Partition function of an Ising antiferromagnet on a 3×6 square grid

Spins σ = ±1 on sites a to r have H = −ΣJσσ′ over 27 bonds.
J = −1: ab, ag, bc, bh, cd, ci, de, dj, ef, ek, fl, gh, gm, hi, hn, ij, io, jk, jp, kl, kq, lr, mn, no, op, pq, qr
Bound ln Z at kT = 1.

Bounds are rounded outwards (lower ones down, upper ones up), and the gaps between them come from the printed numbers.

As a trial state, keep only the tree ab, bh, ci, dj, ek, fl, gh, hi, hn, ij, io, jk, jp, kl, kq, lr, mn. Correlations multiply along it, with t = tanh(1) = 0.7616, so the other bonds' J⟨σσ⟩ are: ag via bh, t³; bc via hi, t³; cd via ij, t³; de via jk, t³; ef via kl, t³; gm via hn, t³; no via hi, t³; op via ij, t³; pq via jk, t³; qr via kl, t³. Gibbs–Bogoliubov adds (10t³)/T to 18 ln 2 + 17 ln cosh(1), so ln Z ≥ 24.268. Retuning the tree's correlations gives 27.800, with ij moving most, to −0.99.

If a random tree contains each bond with probability ρ, then H is the mean of tree models with couplings J/ρ, and convexity bounds ln Z from above. With the two trees
ag, bh, cd, ci, de, ek, fl, gh, gm, hi, ij, jp, kl, kq, lr, mn, no
ab, bc, bh, de, dj, ef, gh, hn, ij, io, jk, lr, mn, no, op, pq, qr
equally likely, ln Z ≤ 18 ln 2 + 10 ln cosh(2) + 7 ln cosh(1) ≤ 28.764. Over all 380,160 spanning trees, ρ is the effective resistance: it runs from about 0.55 on ci to about 0.70 on ab. The unrounded values give 28.423.

Any n sites can hold Σρ ≤ n − 1, and within that limit the best ρ evens out |J|/ρ. The densest part is the whole graph, with Σ|J| = 27 for 17 tree bonds. So ln Z ≤ 18 ln 2 + 17 ln cosh(27/17) ≤ 28.389, whatever the signs.

Splitting Z by the relative signs of some spins merges them into one, which feels the sum of their fields. Each line bounds one branch's ln Z with its own best ρ, after any constant ΣJσσ′/T among the merged spins.
c = j: field −b − 2d − 2i − k − p; 17 ln 2 + 2 ln cosh(2) + 14 ln cosh(23/14) ≤ 28.244
c = −j: field −b + k + p; 17 ln 2 + 15 ln cosh(22/15) + ln cosh(1) ≤ 24.598
c = j = q: field −b − 2d − 2i − 2k − 2p − r; 16 ln 2 + 6 ln cosh(2) + 9 ln cosh(5/3) ≤ 28.1176
c = j = −q: field −b − 2d − 2i + r; 16 ln 2 + 2 ln cosh(2) + 7 ln cosh(11/7) + 5 ln cosh(7/5) + ln cosh(1) ≤ 24.4474
c = −j = q: field −b − r; 16 ln 2 + 7 ln cosh(10/7) + 3 ln cosh(4/3) + 5 ln cosh(1) ≤ 20.9203
c = −j = −q: field −b + 2k + 2p + r; 16 ln 2 + 2 ln cosh(2) + 12 ln cosh(3/2) + ln cosh(1) ≤ 24.4395
The table sums Z over these branches and those of further splits, giving each its own retuned tree for the lower bound. The spins are picked greedily for the upper bound, in an untimed search. Gaps are relative to ln Z − 18 ln 2, which by enumeration is 15.360.
spins merged | ln Z ≥ | ln Z ≤ | gap | time
cj | 27.797 | 28.270 | 3.1% | 0.2 s
cjq | 27.802 | 28.168 | 2.4% | 0.2 s
cjqh | 27.807 | 28.109 | 2.0% | 0.5 s
cjqhm | 27.816 | 28.038 | 1.4% | 0.8 s
cjqhmo | 27.818 | 27.981 | 1.1% | 2 s
cjqhmol | 27.827 | 27.937 | 0.72% | 2 s
cjqhmole | 27.832 | 27.863 | 0.20% | 1 s

Of ten rings of 4 bonds, none is frustrated. Enumeration gives the levels −27 (×2), −23 (×8), −21 (×46), −19 (×88), … and ln Z = 27.837. Bethe's choice ρ = 1 gives 24.189, which the bounds already show to be too low. At other temperatures, without branching, ln Z is bounded as follows.
T | tree ≥ | exact | reweighted ≤
4 | 13.04 | 13.35 | 13.79
2 | 15.64 | 16.29 | 17.36
1/2 | 54.69 | 54.69 | 54.73
1/4 | 108.69 | 108.69 | 108.70